Anderson's cluster bound for the Ising model in a tilted field on the infinite chain

Each site is bonded to its two nearest neighbours. With Pauli matrices, H = Σ J ZᵢZⱼ − Σ h Xᵢ − Σ b Zᵢ. Enclose the ground-state energy per site, e₀, for
  (a) J = −1; h = 1; b = 2
  (b) J = −1; h = 3; b = 2

Bounds are rounded outwards (lower ones down, upper ones up). Percentages come from the rounded numbers as printed.

(a) The lattice contains an open chain of three sites, with bonds 1–2, 2–3. Let K be the same model on this cluster, with J = −2; h = 2 on site 2 and 1 elsewhere; b = 4 on site 2 and 2 elsewhere. Its couplings total ΣJ = −4, Σh = 4, Σb = 8, which is what H has for 4 sites, counting half of each bond at a site. The lattice's symmetries reach every site and every bond, so all copies of K add up to a multiple of H. Hence e₀ is at least K's lowest level divided by that number of sites.

No off-diagonal element is positive, so by Perron–Frobenius some ground state is nonnegative and has every symmetry. Up to the site permutation (1 3), the amplitudes (with their weights) are ψ₁ on ↑↑↑ (1), ψ₂ on ↓↑↑ (2), ψ₃ on ↑↓↑ (1), ψ₄ on ↓↓↑ (2), ψ₅ on ↓↑↓ (1), ψ₆ on ↓↓↓ (1). The weight w counts the configurations that share an amplitude. K is symmetric for the squared norm Σ wψ², and ⟨K⟩ = Σ wψ(Kψ)/Σ wψ². On the amplitudes, K acts as
  (Kψ)₁ = −12ψ₁ − 2ψ₂ − 2ψ₃
  (Kψ)₂ = −ψ₁ − 4ψ₂ − 2ψ₄ − ψ₅
  (Kψ)₃ = −2ψ₁ + 4ψ₃ − 2ψ₄
  (Kψ)₄ = −2ψ₂ − ψ₃ + 4ψ₄ − ψ₆
  (Kψ)₅ = −2ψ₂ + 4ψ₅ − 2ψ₆
  (Kψ)₆ = −2ψ₄ − 2ψ₅ + 4ψ₆
For any positive ψ, the lowest level is a weighted average of the entry-by-entry ratios Kψ/ψ, as the overlap of ψ with that nonnegative ground state shows. So the least ratio is a lower bound (Barta). ψ = (79, 10, 10, 2, 2, 1) gives Kψ = (−988, −125, −122, −23, −14, −4), so e₀ ≥ (−988/79)/4 = −247/79 ≥ −3.1266.

For an upper bound, give every site the unnormalized amplitudes (8, 1) on ↑, ↓, with ⟨Z⟩ = 63/65 and ⟨X⟩ = 16/65. With 1 bond per site, e₀ ≤ −(63/65)·(63/65) − 16/65 − 2·(63/65) ≤ −3.1240.

Hence −3.1266 ≤ e₀ ≤ −3.1240, a gap of 0.083% of the trial energy's depth below the spectrum's mean (at 0).

(b) The lattice contains an open chain of four sites, with bonds 1–2, 2–3, 3–4. Let K be the same model on this cluster, with J = −2; h = 3 on sites 1, 4 and 6 elsewhere; b = 2 on sites 1, 4 and 4 elsewhere. Its couplings total ΣJ = −6, Σh = 18, Σb = 12, which is what H has for 6 sites.

Up to the site permutation (1 4)(2 3), the amplitudes (with their weights) are ψ₁ on ↑↑↑↑ (1), ψ₂ on ↓↑↑↑ (2), ψ₃ on ↑↓↑↑ (2), ψ₄ on ↓↓↑↑ (2), ψ₅ on ↓↑↓↑ (2), ψ₆ on ↓↑↑↓ (1), ψ₇ on ↑↓↓↑ (1), ψ₈ on ↓↓↓↑ (2), ψ₉ on ↓↓↑↓ (2), ψ₁₀ on ↓↓↓↓ (1). Now
  (Kψ)₁ = −18ψ₁ − 6ψ₂ − 12ψ₃
  (Kψ)₂ = −3ψ₁ − 10ψ₂ − 6ψ₄ − 6ψ₅ − 3ψ₆
  (Kψ)₃ = −6ψ₁ − 2ψ₃ − 3ψ₄ − 3ψ₅ − 6ψ₇
  (Kψ)₄ = −6ψ₂ − 3ψ₃ − 2ψ₄ − 6ψ₈ − 3ψ₉
  (Kψ)₅ = −6ψ₂ − 3ψ₃ + 6ψ₅ − 6ψ₈ − 3ψ₉
  (Kψ)₆ = −6ψ₂ − 2ψ₆ − 12ψ₉
  (Kψ)₇ = −12ψ₃ + 6ψ₇ − 6ψ₈
  (Kψ)₈ = −6ψ₄ − 6ψ₅ − 3ψ₇ + 6ψ₈ − 3ψ₁₀
  (Kψ)₉ = −3ψ₄ − 3ψ₅ − 6ψ₆ + 6ψ₉ − 6ψ₁₀
  (Kψ)₁₀ = −6ψ₈ − 12ψ₉ + 6ψ₁₀
ψ = (99, 37, 35, 18, 14, 14, 16, 9, 7, 5) gives Kψ = (−2424, −901, −856, −438, −318, −334, −378, −201, −168, −108), so e₀ ≥ (−808/33)/6 = −404/99 ≥ −4.0809.

For an upper bound, give every site the unnormalized amplitudes (8, 3) on ↑, ↓, with ⟨Z⟩ = 55/73 and ⟨X⟩ = 48/73. With 1 bond per site, e₀ ≤ −(55/73)·(55/73) − 3·(48/73) − 2·(55/73) ≤ −4.0471.

Hence −4.0809 ≤ e₀ ≤ −4.0471, a gap of 0.84% of the trial energy's depth below the spectrum's mean (at 0).